What does it cost to align the spins of Ho⁷⁺?

The holmium ion Ho⁷⁺ has 60 electrons and a fixed nucleus, with H = Σᵢ(−½∇ᵢ² − 67/rᵢ) + W (continuum, nonrelativistic, atomic units), where W sums 1/rᵢⱼ over 1770 pairs. Bound the lowest energy E(S) at total spin S = 0, 4, 9, 14, 18, 22, 25, 29 and 30, and compare it with the ground state's, E₀.

Bounds, including those on the percentage cost of full polarization, are rounded outwards (lower ones down, upper ones up). Gaps and percentages come from the printed numbers.

The Hartree–Fock determinant [Kr] 4d¹⁰ 4f⁸ 5s² 5p⁴ ⁹G gives E₀ ≤ −12052. A multiplet of spin S or more has a component with 30 + S electrons up and 30 − S down, which fill levels separately. Without W, shell n holds n² of each at −2244.5/n²:

S | up, by shell | down, by shell | Σ 1/(2n²) | E(S) ≥
0 | 1 + 4 + 9 + 16 | 1 + 4 + 9 + 16 | 4 | −17956
4 | 1 + 4 + 9 + 16 + 4 | 1 + 4 + 9 + 12 | 791/200 | −17754
9 | 1 + 4 + 9 + 16 + 9 | 1 + 4 + 9 + 7 | 3119/800 | −17502
14 | 1 + 4 + 9 + 16 + 14 | 1 + 4 + 9 + 2 | 1537/400 | −17249
18 | 1 + 4 + 9 + 16 + 18 | 1 + 4 + 7 | 1687/450 | −16829
22 | 1 + 4 + 9 + 16 + 22 | 1 + 4 + 3 | 541/150 | −16191
25 | 1 + 4 + 9 + 16 + 25 | 1 + 4 | 7/2 | −15712
29 | 1 + 4 + 9 + 16 + 25 + 4 | 1 | 55/18 | −13717
30 | 1 + 4 + 9 + 16 + 25 + 5 | 0 | 185/72 | −11535

This already excludes S = 30 for the ground state. Smearing the 60 electrons to Gaussians of width s lowers their repulsion, and their difference from a screening charge (charges q shaped like exp(−r²/a²)) has a positive Coulomb energy. Dropping that square gives Onsager's inequality W ≥ Σᵢu(rᵢ) − D, with u(r) = maxₛ[Σq erf(r/√(a² + s²))/r − 1/(√(2π)s)] and D = ΣΣqq′/√(π(a² + a′²)). That leaves independent electrons, whose lowest levels we add up. In −½∇² − 67/r + u with no condition on the spin, (q, a) = (2, 0.023), (7.2, 0.073), (18, 0.19), (31.9, 0.57) gives D ≤ 4543.78 and, per electron, the lower bounds 1s² −1929.17, 2s² −316.98, 2p⁶ −304.02, 3s² −74.48, 3p⁶ −68.34, 3d¹⁰ −56.52, 4s² −18.12, 4p⁶ −15.59, 4d¹⁰ −10.94, 5s² −5.75, 4f¹² −5.00, so E₀ ≥ −7751.30 − 4543.78 ≥ −12296.

Refitting the screening for each S, and taking a determinant of that spin, brackets each excitation energy:

S | determinant | E(S) ≤ | E(S) ≥ | E(S) − E₀
0 | [Kr] 4d¹⁰ 4f¹² 5s² | −12050 | −12296 | 0 to 246
4 | [Kr] 4d¹⁰ 4f⁸ 5s² 5p⁴ | −12052 | −12295 | 0 to 244
9 | [Kr] 4d⁸ 4f⁷ 5s 5p³ 5d⁵ | −12033 | −12271 | 0 to 263
14 | [Ar] 3d¹⁰ 4s² 4p⁴ 4d⁵ 4f⁷ 5s 5p³ 5d⁵ 5f⁴ 6s | −11973 | −12203 | 0 to 323
18 | [Ar] 3d⁸ 4s 4p³ 4d⁵ 4f⁷ 5s 5p³ 5d⁵ 5f⁷ 6s 6p | −11819 | −12036 | 16 to 477
22 | [Ne] 3s² 3p⁵ 3d⁵ 4s 4p³ 4d⁵ 4f⁷ 5s 5p³ 5d⁵ 5f⁷ 6s 6p³ 6d² | −11544 | −11742 | 310 to 752
25 | [Ne] 3s 3p³ 3d⁵ 4s 4p³ 4d⁵ 4f⁷ 5s 5p³ 5d⁵ 5f⁷ 6s 6p³ 6d⁵ | −11288 | −11471 | 581 to 1008
29 | 1s² 2s 2p³ 3s 3p³ 3d⁵ 4s 4p³ 4d⁵ 4f⁷ 5s 5p³ 5d⁵ 5f⁷ 5g⁴ 6s 6p³ 6d⁵ | −9914 | −10054 | 1998 to 2382
30 | 1s 2s 2p³ 3s 3p³ 3d⁵ 4s 4p³ 4d⁵ 4f⁷ 5s 5p³ 5d⁵ 5f⁷ 5g⁵ 6s 6p³ 6d⁵ | −7917 | −8032 | 4020 to 4379

Here are the certificates for four of these rows. For S = 14, (q, a) = (3.4, 0.03), (12.6, 0.11), (22.6, 0.3), (20.9, 0.97) and D ≤ 4217.46 (the unrounded sum of self-energies near 154, 576, 679, 180 and cross terms near 424, 288, 82.6, 1006, 304, 525). For S = 18, (q, a) = (2.9, 0.028), (10.5, 0.095), (22.3, 0.28), (23.5, 0.96) and D ≤ 3980.68 (the unrounded sum of self-energies near 120, 463, 709, 229 and cross terms near 347, 259, 80.1, 894, 289, 591). For S = 25, (q, a) = (2.7, 0.027), (10, 0.093), (21, 0.32), (26, 1.1) and D ≤ 3432.10 (the unrounded sum of self-energies near 108, 429, 550, 245 and cross terms near 315, 199, 72.0, 711, 266, 538). For S = 30, (q, a) = (2.9, 0.044), (10.2, 0.15), (21.3, 0.4), (25.4, 1.1) and D ≤ 2860.41 (the unrounded sum of self-energies near 76.3, 277, 452, 234 and cross terms near 214, 173, 75.5, 574, 263, 522). Lower bounds on the filled levels:

subshell | S = 14 | S = 18 | S = 25 | S = 30
1s | 1↑ 1↓ −1936.89 | 1↑ 1↓ −1945.20 | 1↑ 1↓ −1969.50 | 1↑ −2039.52
2s | 1↑ 1↓ −324.33 | 1↑ 1↓ −332.05 | 1↑ 1↓ −352.74 | 1↑ −387.42
2p | 3↑ 3↓ −311.40 | 3↑ 3↓ −319.24 | 3↑ 3↓ −340.77 | 3↑ −380.69
3s | 1↑ 1↓ −81.19 | 1↑ 1↓ −86.58 | 1↑ −100.06 | 1↑ −113.26
3p | 3↑ 3↓ −75.06 | 3↑ 3↓ −80.66 | 3↑ −94.69 | 3↑ −109.33
3d | 5↑ 5↓ −63.32 | 5↑ 3↓ −69.47 | 5↑ −84.89 | 5↑ −101.60
4s | 1↑ 1↓ −23.43 | 1↑ −26.09 | 1↑ −32.49 | 1↑ −36.80
4p | 3↑ 1↓ −20.85 | 3↑ −23.52 | 3↑ −30.01 | 3↑ −34.68
4d | 5↑ −16.10 | 5↑ −18.80 | 5↑ −25.52 | 5↑ −30.54
4f | 7↑ −9.96 | 7↑ −12.68 | 7↑ −19.84 | 7↑ −24.58
5s | 1↑ −7.64 | 1↑ −8.63 | 1↑ −11.14 | 1↑ −12.28
5p | 3↑ −6.65 | 3↑ −7.59 | 3↑ −10.03 | 3↑ −11.23
5d | 5↑ −4.93 | 5↑ −5.77 | 5↑ −8.05 | 5↑ −9.23
5f | 4↑ −3.02 | 7↑ −3.66 | 7↑ −5.62 | 7↑ −6.48
5g | empty | empty | empty | 5↑ −3.26
6s | 1↑ −3.32 | 1↑ −3.67 | 1↑ −4.24 | 1↑ −4.51
6p | empty | 1↑ −3.29 | 3↑ −3.80 | 3↑ −4.07
6d | empty | empty | 5↑ −3.04 | 5↑ −3.28

So E(14) ≥ −7984.90 − 4217.46 ≥ −12203, E(18) ≥ −8055.06 − 3980.68 ≥ −12036, E(25) ≥ −8038.34 − 3432.10 ≥ −11471 and E(30) ≥ −5170.76 − 2860.41 ≥ −8032. As −12036 > −12052, every ground state of Ho⁷⁺ has S ≤ 17. S = 14 is not excluded: its determinant is 79 above the best one, but its gap is 230. Between neighbouring rows the bounds prove E(18) < E(22), E(22) < E(25), E(25) < E(29) and E(29) < E(30).

Each gap, split by evaluating the steps in the determinant, against its exchange energy X (uncertified):

S | gap | smearing loss | dropped square | the rest | X | gap/X
0 | 246 | 106 | 136 | 4 | 253 | 0.97
4 | 243 | 105 | 136 | 2 | 252 | 0.96
9 | 238 | 103 | 132 | 3 | 252 | 0.94
14 | 230 | 98 | 128 | 4 | 250 | 0.92
18 | 217 | 93 | 121 | 3 | 245 | 0.89
22 | 198 | 84 | 113 | 1 | 237 | 0.84
25 | 183 | 77 | 104 | 2 | 234 | 0.78
29 | 140 | 56 | 82 | 2 | 216 | 0.65
30 | 115 | 42 | 71 | 2 | 200 | 0.58

From S = 0 to 30 the antiparallel pairs, which no Fermi hole keeps apart, go from 900 to 0, and the smearing loss from 42% to 21% of X. Full polarization costs between 33.3% and 35.7% of the total binding energy.